A sum of squares for a multi-spin Ising model in a transverse field on a Möbius ladder of four rungs

Each site has a spin ½ with Pauli matrices X, Y, Z, and a string is a product of these. Enclose the lowest eigenvalue E₀ of
  (a) H = −Z₁Z₂Z₅Z₆ − Z₁Z₄Z₅Z₈ − Z₂Z₃Z₆Z₇ − Z₃Z₄Z₇Z₈ − X₁ − X₂ − X₃ − X₄ − X₅ − X₆ − X₇ − X₈
  (b) H = Z₁Z₂Z₅Z₆ + Z₁Z₄Z₅Z₈ + Z₂Z₃Z₆Z₇ + Z₃Z₄Z₇Z₈ − 2X₁ − 2X₂ − 2X₃ − 2X₄ − 2X₅ − 2X₆ − 2X₇ − 2X₈

Bounds are rounded outwards (lower ones down, upper ones up). Percentages come from the rounded numbers as printed.

(a) Giving each term its own lowest eigenvalue, E₀ ≥ −12. The aim is to write the energy as a constant plus squares A†A, whose means cannot be negative. H is unchanged by the site permutations (1 2 3 4 5 6 7 8) and (1 3)(4 8)(5 7). Average the ground state over the group that these generate, and write ≃ between operators that then have equal means. Then H ≃ −4Z₁Z₂Z₅Z₆ − 8X₁. In A†A, two strings with real coefficients leave a cross term only if they commute, and a relative factor i reverses that. Take
  A₁ = 10 − 6Z₁Z₂Z₅Z₆ − Z₂Z₃Z₆Z₇ − 10X₂ + 3iZ₁Y₂Z₅Z₆ − 2iY₂Z₃Z₆Z₇ + Z₁Z₃Z₅Z₇ − Z₂Z₄Z₆Z₈
    A₁†A₁ = 252 − 62Z₁Z₂Z₅Z₆ − 72Z₂Z₃Z₆Z₇ − 232X₂ + 20Z₁Z₃Z₅Z₇ − 20Z₂Z₄Z₆Z₈ − 2Z₁X₂Z₃Z₅Z₇ + 12Z₁Z₄Z₅Z₈ + 2Z₃Z₄Z₇Z₈ − 6Z₁X₂Z₄Z₅Z₈ + 4X₂Z₃Z₄Z₇Z₈ − 2Z₁Z₂Z₃Z₄Z₅Z₆Z₇Z₈ ≃ 252 − 120Z₁Z₂Z₅Z₆ − 232X₁ − 2Z₁X₂Z₃Z₅Z₇ − 2Z₁Z₂X₃Z₅Z₆ − 2Z₁Z₂Z₃Z₄Z₅Z₆Z₇Z₈
Let W = A₁†A₁, and compare it with the energy term by term:
operator | coefficient in W | in 30H
Z₁Z₂Z₅Z₆ | −120 | −120
X₁ | −232 | −240
Z₁X₂Z₃Z₅Z₇ | −2 | 0
Z₁Z₂X₃Z₅Z₆ | −2 | 0
Z₁Z₂Z₃Z₄Z₅Z₆Z₇Z₈ | −2 | 0
1 | 252 | 0
So 30H ≃ W − 252 − 8X₁ + 2Z₁X₂Z₃Z₅Z₇ + 2Z₁Z₂X₃Z₅Z₆ + 2Z₁Z₂Z₃Z₄Z₅Z₆Z₇Z₈. As ⟨W⟩ ≥ 0 and no string's mean exceeds 1 in size, E₀ ≥ (−252 − 8 − 2 − 2 − 2)/30 = −133/15 ≥ −8.8667.

For an upper bound, start from the state with X₁ = X₂ = X₃ = X₄ = X₅ = X₆ = X₇ = X₈ = 1. With c = cos θ and s = sin θ, U = exp(iθG/2) has U†PU = cP + i·sPG if P anticommutes with G. Apply U in turn for
  G = Z₂Y₃Z₆Z₇, c₁ = 24/25, s₁ = 7/25
  G = Y₁Z₂Z₅Z₆, c₂ = 24/25, s₂ = 7/25
  G = Z₃Y₄Z₇Z₈, c₃ = 24/25, s₃ = 7/25
  G = Z₁Z₄Y₅Z₈, c₄ = 24/25, s₄ = 7/25
Only products of the fixed strings have nonzero means in the starting state, so ⟨Z₁Z₂Z₅Z₆⟩ = s₂c₄ + s₁c₂s₃s₄ = 113232/390625, ⟨Z₁Z₄Z₅Z₈⟩ = s₁s₂s₃c₄ + c₂s₄ = 113232/390625, ⟨Z₂Z₃Z₆Z₇⟩ = s₁ = 7/25, ⟨Z₃Z₄Z₇Z₈⟩ = s₃ = 7/25, ⟨X₁⟩ = ⟨X₅⟩ = c₂c₄ − s₁s₂s₃s₄ = 357599/390625, ⟨X₂⟩ = ⟨X₆⟩ = c₁c₂ = 576/625, ⟨X₃⟩ = ⟨X₇⟩ = c₁c₃ = 576/625, ⟨X₄⟩ = ⟨X₈⟩ = c₃c₄ = 576/625. This gives ⟨H⟩ = −113232/390625 − 113232/390625 − 7/25 − 7/25 − 357599/390625 − 576/625 − 576/625 − 576/625 − 357599/390625 − 576/625 − 576/625 − 576/625 ≤ −8.5002.

Hence −8.8667 ≤ E₀ ≤ −8.5002, a gap of 4.3% of the trial energy's depth below the spectrum's mean (at 0). Numerically (uncertified) E₀ ≈ −8.5431, so the lower bound has 88% of the slack.

(b) Term by term, E₀ ≥ −20. Average as before. Then H ≃ 4Z₁Z₂Z₅Z₆ − 16X₁. Take
  A₁ = 4 + Z₂Z₃Z₆Z₇ − 4X₆
    A₁² = 33 + 8Z₂Z₃Z₆Z₇ − 32X₆ ≃ 33 + 8Z₁Z₂Z₅Z₆ − 32X₁
Let W = A₁²:
operator | in W | in 2H
Z₁Z₂Z₅Z₆ | 8 | 8
X₁ | −32 | −32
1 | 33 | 0
So 2H ≃ W − 33. As ⟨W⟩ ≥ 0, E₀ ≥ −33/2 = −16.5.

For an upper bound, take the state with X₁ = X₂ = X₃ = X₄ = X₅ = X₆ = X₇ = X₈ = 1. Only products of the fixed strings have nonzero means, so ⟨Z₁Z₂Z₅Z₆⟩ = ⟨Z₁Z₄Z₅Z₈⟩ = ⟨Z₂Z₃Z₆Z₇⟩ = ⟨Z₃Z₄Z₇Z₈⟩ = 0. This gives ⟨H⟩ = −2 − 2 − 2 − 2 − 2 − 2 − 2 − 2 = −16.

Hence −16.5 ≤ E₀ ≤ −16, a gap of 3.1% of the trial energy's depth below the spectrum's mean (at 0). Numerically E₀ ≈ −16.2558, so the upper bound has 51% of the slack.